Two-sided bounds on the ionization energies of allyl alcohol

Allyl alcohol, C₃H₆O, has the SMILES C=CCO, whose order numbers its heavy atoms. The conformer taken has these (x, y, z) in Å: C1 (−0.17, −0.15, −1.55), C2 (0.51, −0.12, −0.40), C3 (0, 0.51, 0.87), O4 (−0.03, −0.43, 1.95), H on C1 (−1.16, 0.30, −1.64), H on C1 (0.23, −0.62, −2.45), H on C2 (1.49, −0.59, −0.33), H on C3 (−0.98, 0.96, 0.70), H on C3 (0.68, 1.30, 1.20), H on O4 (−0.58, −1.17, 1.66). Ĥ is the Coulomb Hamiltonian of 4 electrons (28 more are frozen) in 12 orbitals: 15a² 16a² of Hartree–Fock (RHF) in cc-pVDZ, and the 10 virtual combinations closest to the STO-3G space. Its rounded integrals define a finite-basis problem, not the continuum one. Energies are in eV, with totals counted from E(RHF) = −191.938 Eh. The Fock levels are 15a −12.16 (57% on O4), 16a −10.17 (49% on C1), 17a 7.44 (48% on C1), 18a 14.34 (43% on H), 19a 14.84 (42% on H), 20a 16.26 (42% on C3), 21a 16.88 (51% on H), 22a 17.17 (33% on H), 23a 17.89 (42% on H), 24a 18.61 (45% on H), 25a 23.17 and 26a 25.70 (46% on C2). Percentages are uncertified weights of orbitals on atoms (all H together) and, below, of vectors in excitations i → a of the RHF determinant (only the largest are listed).

ψ is the lowest of 1716 ¹A states (in C₁). Bound the vertical ionization energies I₁ ≤ I₂ ≤ …, counted within each symmetry, to ²A states of C₃H₆O⁺ in the same orbitals, with trial spaces of up to n + 1 holes and n particles (1h, 2h1p, …) and sharp floors under higher levels. Bounds are rounded outwards. Widths are taken from the printed bounds; other table entries, intermediate steps and diagnostics use unrounded values.

As exceptions, the intervals for I + ε and comparisons between bounds come from the printed numbers. In the tables, the Ritz value θ₁ is an upper bound, and so is rounded up.

A converged Temple bound fixes ψ's energy at −0.7291. Counted from there, Ritz values θ_j are upper bounds on I_j. Let W be the Gram matrix of their residuals, with W₁₁ = σ₁². Let β_m be level m + 1, rounded down after an untimed diagonalization and proved by a Cholesky factorization, so that I_(m+1) ≥ β_m. If θ_m < β_m, the eigenvalues of the m×m matrix θ_j δ_jk − W_jk/√((β_m − θ_j)(β_m − θ_k)) are lower bounds on I₁ to I_m (Lehmann; Temple for m = 1).

²A has 572 states, beginning with 98% 16a hole, 95% 15a hole, 75% 15a 16a → 17a and 76% 16a² → 17a, and β₁ = 11.96, β₂ = 18.00 and β₃ = 19.09. The bare 16a hole has θ = 10.169 + 0.729, and 49% of its variance is from 2h1p terms; its largest part is 26% 15a 16a → 25a. At 2h1p, θ₁ = 10.718, θ₂ = 12.532, W₁₁ = 3.937, W₂₂ = 12.52 and |W₁₂| = 1.622. Temple gives I₁ ≥ 10.718 − 3.937/(11.96 − 10.718) ≈ 7.54. For m = 2 the diagonal is 10.718 − 3.937/7.282 = 10.18 and 12.532 − 12.52/5.468 = 10.24, and the coupling 1.622/√(7.282×5.468) = 0.257, so I₁ ≥ 9.95 and I₂ ≥ 10.46.
space | size | ms | θ₁ | σ₁ | I₁ ≥ (m = 1) | I₁ ≥ (m = 2) | I₁ ≥ (m = 3) | I₂ without β₁
1h | 2 | 1 | 10.90 | 2.76 | 3.72 | 8.98 | – | [9.93, 12.90]
2h1p | 42 | 1 | 10.72 | 1.98 | 7.54 | 9.95 | 10.14 | [10.72, 12.54]
3h2p | 242 | 4 | 10.6188 | 0.171 | 10.5969 | 10.6147 | 10.6152 | [11.941, 11.970]
At 3h2p, m = 3 is 6.1 times as tight as Temple.

The best bounds, including those from β, compare with Koopmans' theorem (ε is the Fock level, as rounded) as follows, for the distinct tabulated levels enclosed to within 2 eV:
state | largest part | I | width/I | Koopmans' −ε | I + ε
1 ²A | 98% 16a hole | [10.6152, 10.6188] | 0.034% | 10.17 | [0.4452, 0.4488]
2 ²A | 95% 15a hole | [11.96, 11.970] | 0.084% | 12.16 | [−0.200, −0.190]